Is there a complete gap above band 1 of a centred rectangular lattice with plane group cm?

An atom in the infinite continuum has H = −∇² + V with

V = cos x sin y − 0.6 cos 2y − 0.5 sin 2y.

The coordinates are the phases bᵢ·r of the conventional cell's reciprocal basis, so ∇² = ∂x² + 0.75∂y², with energies in units of ħ²b₁²/2m. Reciprocal vectors G = (h, j) have integer entries with h + j even, and |G|² = h² + 0.75j². Bound Δ = min E₂(k) − max E₁(k), over the whole Brillouin zone of the primitive cell.

Bounds are rounded outwards (lower ones down, upper ones up), and squared distances are rounded up. Percentages and bounds on Δ come from the printed numbers, unless marked “before rounding” or “by slope”.

Term by term V ≥ −(1×1 + 0.6×1 + 0.5×1) = −2.1, and subdividing the cell proves V ≥ v = −1.25.

Symmetry and time reversal leave 1/4 of the zone, a quadrilateral with corners Γ = (0, 0), (0, 1), (7/8, 0) and (1/8, 1), where |k|² ≤ 49/64. Plane waves up to a cutoff give upper bounds. On the rest H(k) ≥ d(G) = (|G| − |k|max)² − 1.25. If every d exceeds 1.4, subtracting Σ V|G⟩⟨G|V/(d − 1.4) over them (Schur) gives a lower matrix, whose levels below 1.4 are lower bounds at every k. Where a coarse search puts the edges, the two matrices give:

G² up to | waves | least d | E₁ at (3/40, 1) | E₂ at (1/2, 1/2)
4 | 9 | (√7 − 0.875)² − 1.25 ≈ 1.9 | [0.121, 0.261] | [0.325, 0.436]
12 | 23 | (√15.75 − 0.875)² − 1.25 ≈ 8.3 | [0.22696, 0.22724] | [0.41537, 0.41554]
27 | 47 | (√27.75 − 0.875)² − 1.25 ≈ 18.0 | [0.227029, 0.227031] | [0.415438, 0.415440]

With 47 waves, the symmetry points and corners show that Δ ≤ 0.416 − 0.226 = 0.19:

k | levels for V = 0 | E₁ | E₂
Γ | 0, 7/4 (×4) | [−0.198, −0.197] | [1.280, 1.281]
(1/2, 1/2) | 7/16 (×2) | [0.064, 0.065] | [0.415, 0.416]
(0, 1) | 3/4 (×2) | [0.226, 0.227] | [0.618, 0.619]
(7/8, 0) | 0.77 (×3) | [0.226, 0.227] | [0.550, 0.551]

In between, use that H(k) − |k|² is affine in k. Cut the domain into six cells and freeze the lowest state of each centre. Its energy is at least E₁ and convex in k, so the corners prove E₁ ≤ 0.380:

corners | top Ritz value there
Γ, (0, 1), (1/8, 1) | −0.059, 0.369, 0.380
Γ, (7/16, 0), (1/2, 1/2) | −0.174, −0.024, 0.185
Γ, (1/2, 1/2), (1/16, 1/2) | −0.169, 0.181, −0.037
(1/16, 1/2), (1/2, 1/2), (1/8, 1) | 0.008, 0.130, 0.353
(7/16, 0), (11/16, 1/4), (1/2, 1/2) | 0.037, 0.176, 0.109
(7/16, 0), (7/8, 0), (11/16, 1/4) | 0.056, 0.344, 0.174

For E₂, cut the domain afresh, and in each cell add to the lower matrix a large multiple of the projector on the centre's lowest state. That has rank one, so the least eigenvalue μ is still at most E₂. For any point c, μ − |k − c|² is concave in k, so its least value at the corners bounds the whole cell. With rounded entries this gives E₂ ≥ 0.311:

corners | μ there | c | squared distance to c | least difference
Γ, (0, 1), (1/8, 1) | 1.259, 0.535, 0.485 | (1/8, 1) | 0.766, 0.016, 0 | 0.485
Γ, (1/4, 1/4), (1/16, 1/2) | 1.278, 0.762, 0.867 | (1/4, 1/4) | 0.110, 0, 0.083 | 0.762
Γ, (7/16, 0), (1/2, 1/2) | 1.276, 0.635, 0.311 | (1/2, 1/2) | 0.438, 0.192, 0 | 0.311
(1/16, 1/2), (1/2, 1/2), (1/8, 1) | 0.830, 0.367, 0.487 | (0.38, 0.66) | 0.121, 0.034, 0.152 | 0.333
(1/4, 1/4), (1/2, 1/2), (1/16, 1/2) | 0.759, 0.334, 0.863 | (1/2, 1/2) | 0.110, 0, 0.192 | 0.334
(7/16, 0), (7/8, 0), (1/2, 1/2) | 0.591, 0.431, 0.387 | (0.66, 0.28) | 0.109, 0.106, 0.062 | 0.325

Conversely, E₁ ≥ 0.227030 at about (0.077, 1.000), found by the bisection below, and E₂ ≤ 0.415440 at (1/2, 1/2), so Δ ≤ 0.188410. The slack is the distance to that, as a share of its size. Now bisect the worst cell repeatedly, each half keeping its parent's bound if that is better. Here the corner values and distances aren't rounded. For comparison, the last column uses only that √(E + 1.25) has slope at most 1 in k, with at least as many cells.

cells | max E₁ ≤ | min E₂ ≥ | Δ ≥ | slack | time | Δ ≥, by slope
2 + 2 | 0.497 | 0.082 | −0.415 | 320% | 17 ms | −2.412
6 + 6 | 0.380 | 0.311 | −0.069 | 137% | 57 ms | −1.333
24 + 24 | 0.254 | 0.403 | 0.149 | 21% | 0.2 s | −0.457
100 + 100 | 0.22712 | 0.41542 | 0.18830 | 0.058% | 1.0 s | −0.003
400 + 100 | 0.227031 | 0.415425 | 0.188394 | 0.0085% | 2.0 s | 0.134

So 0.188394 ≤ Δ ≤ 0.188410, and the gap is complete. Before rounding, the cutoff's uncertainty in the two levels behind the upper bound makes up 3.1% of this interval. Discarding the cells whose bounds rule them out puts the maximum within 0.009 of (0.077, 1) and the minimum within 0.072 of (1/2, 1/2), up to symmetry, so the gap is indirect.

The same proof at other depths gives:

V scaled by | max E₁ | min E₂ | Δ
0.25 | [0.648, 0.649] | [0.479, 0.481] | [−0.170, −0.167]
0.5 | [0.518, 0.519] | [0.485, 0.486] | [−0.034, −0.032]
0.75 | [0.377, 0.378] | [0.461, 0.462] | [0.083, 0.085]
1 | [0.227030, 0.227031] | [0.415425, 0.415440] | [0.188394, 0.188410]

The gap opens between 0.5 and 0.75 times this depth.